Delsarte–Yudin bounds for 6 particles on a circle with the soft-core repulsion 1/(1 + (r/1.5)⁶)

N = 6 classical particles lie on the unit circle in ℝ², and r is the chord between two. The energy E sums 1/(1 + (r/1.5)⁶) over all 15 pairs, and E₀ is its minimum. Particles may coincide.

Bounds, including those on the energy's second difference in N, are rounded outwards (lower ones down, upper ones up). Gaps and the slack on the trial come from the printed bounds.

Write 1/(1 + (r/1.5)⁶) as f(t), with t = x·y = 1 − r²/2. For a pair at the angle θ put P_k(t) = cos kθ. By the addition theorem, each structure factor S_k = 1 + (1/3) Σ_pairs P_k(t) is a sum of squares. For h = Σ c_k P_k,
E = 18 c₀ − 3 h(1) + Σ_pairs (f − h) + 3 Σ_(k≥1) c_k S_k,
so E₀ ≥ 18 c₀ − 3 h(1) if h ≤ f and c₁, c₂, … ≥ 0. Numerically f = 0.593 + 0.482 P₁ − 0.0104 P₂ − 0.0659 P₃ − 0.0105 P₄ + 0.00936 P₅ + 0.00434 P₆ + … The negative P₂ term rules out h = f.

Linear programs find h, and interval arithmetic proves h ≤ f. The dual optimum (uncertified) gives a particle w partners at each contact point t, and its first negative S_k shows the least degree worth trying next.
degree | t (w) with w ≥ 0.01 | f(t) | lower bound | next S_k ≤ −0.002 (k ≤ 30) | seconds
1 | −0.417 (4.2), 1 (0.77) | 0.334, 1 | 6.5338 | S₂ = −0.99 | 0.03
2 | −0.5 (4), 1 (1) | 0.297, 1 | 6.5604395 | – | 0.04

The best of 300 descents puts the particles on 3 sites, to within r = 0.02: 3 sites holding 2. Pairs of sites lie at t = −1/2 (×3). Its S_k start 0, 0, 6.0, 0, 0, 6.0. Its verified energy gives 6.5604395 ≤ E₀ ≤ 6.5604396. Random positions average 8.893, so the correlation energy (the amount that the upper bound saves) is 2.333. Relative to the correlation energy, the gap is 1.1% at degree 1 and under 0.0001% at 2.

A short certificate is exactly
h = 0.531133 + 0.45169 P₁ + 0.01717 P₂,
with h ≤ f proved on 17 subintervals. It has h(1) = 0.999993 against f(1) = 1, so E₀ ≥ 6.5604150. Its slack on the trial is 2.46×10⁻⁵. From unrounded values, the S_k supply under 0.1% of that. The table shares out the rest, assigning the trial's pairs to the nearest local minimum of f − h.
t | P₁, P₂ | f | h | pairs | share of slack
−0.5 | −0.5, −0.5 | 0.296703 | 0.296703 | 12 | 14.5%
1 | 1, 1 | 1.000000 | 0.999993 | 3 | 85.5%

The same h gives E₀ ≥ 0.2655665N² − 0.4999965N for every N.
N | lower | trial's sites × occupancy | upper
4 | 2.249 | 1×2 + 2×1 | 2.436
5 | 4.139 | 2×2 + 1×1 | 4.290
6 | 6.5604150 | 3×2 | 6.5604396
7 | 9.512 | 1×3 + 2×2 | 9.693
8 | 12.996 | 2×3 + 1×2 | 13.155
With the best bounds for 6, this puts E₀(7) − 2E₀(6) + E₀(5) between 0.53 and 0.87.

Must particles come close? If all pairs have r ≥ r₀, h ≤ f is only needed there, and degree 30 gives E ≥ 6.561245 for r₀ = 0.02. That exceeds the upper bound, so every ground state has a pair with r < 0.02.